Inner projections for Hooke's atom

Two electrons in ℝ³ have H = ½(p₁² + p₂² + r₁² + r₂²) + V in oscillator units, with V = 2/r at distance r. In atomic units that is ω = 1/4. E is the second level with relative angular momentum 0 (a singlet) and an unexcited centre of mass.

Bounds are rounded outwards (lower ones down, upper ones up). Gaps come from the printed numbers.

Write the state as f(r) times the free exp(−r²/4). On f, H = 3 + K + V, and means ⟨…⟩ have the weight r² exp(−r²/2). Here Krᵏ = k rᵏ − k(k + 1) rᵏ⁻², so Kr = −2/r + r and Kr² = −6 + 2r². Its levels are 0, 2, 4, 6, … ⟨Krᵏ⟩ = 0 and ⟨r⟩ = μ = 2√(2/π) ≈ 1.595769 give ⟨r⁻¹⟩ = (1/2)μ, ⟨r²⟩ = 3, ⟨r³⟩ = 4μ, ⟨r⁴⟩ = 15 and ⟨r⁵⟩ = 24μ.

Schwarz's inequality gives V ≥ |g⟩⟨g|/⟨g²/V⟩ for any g. Choosing g = (K − ε)f makes this weaker repulsion solvable: it lifts as many of K's levels above ε as the quadratic form G = ⟨fg⟩ + ⟨g²/V⟩ has negative directions. Try f = 1 − (1/3)r², with Kf = 2 − (2/3)r² and 1/V = r/2:
⟨f²⟩ = ⟨1 − (2/3)r² + (1/9)r⁴⟩ = 1 − 2 + 5/3 = 2/3
⟨rf²⟩ = ⟨r − (2/3)r³ + (1/9)r⁵⟩ = μ − (8/3)μ + (8/3)μ = μ.
So G ≈ 0.79788(ε − 2)² − 0.66667(ε − 2), negative from 2.000 to 2.836. Hence E − 3 ≥ 2.835.

At ε = 3.15, one of two levels must be lifted:
f = 1 + 1.5r − r²
g = −3/r + 2.85 − 3.225r + 1.15r²
⟨fg⟩ ≈ ⟨−3/r − 1.65 + 4.05r − 6.5375r² + 4.95r³ − 1.15r⁴⟩ ≈ −2.84706
⟨g²/V⟩ ≈ ⟨4.5/r − 8.55 + 13.73625r − 12.64125r² + 8.477813r³ − 3.70875r⁴ + 0.66125r⁵⟩ ≈ 2.84475.
G ≈ −0.00231 < 0, so E − 3 ≥ 3.15. Bazley's projection on 2, 3, 4, 8 and 16 of K's eigenfunctions gives 3.030, 3.133, 3.161, 3.192 and 3.2034.

Building f from the first n of 1, r, r², …, with Rayleigh–Ritz in the same, encloses E − 3. Gaps are relative to V's shift of this level, about 1.21.
n | lower | upper | gap | time
3 | 3.15 | 3.26 | 9.1% | 10 ms
4 | 3.21219 | 3.21241 | 0.018% | 10 ms
6 | 3.212364300 | 3.212364344 | 3.6×10⁻⁶% | 20 ms
So 6.212364300 ≤ E ≤ 6.212364344.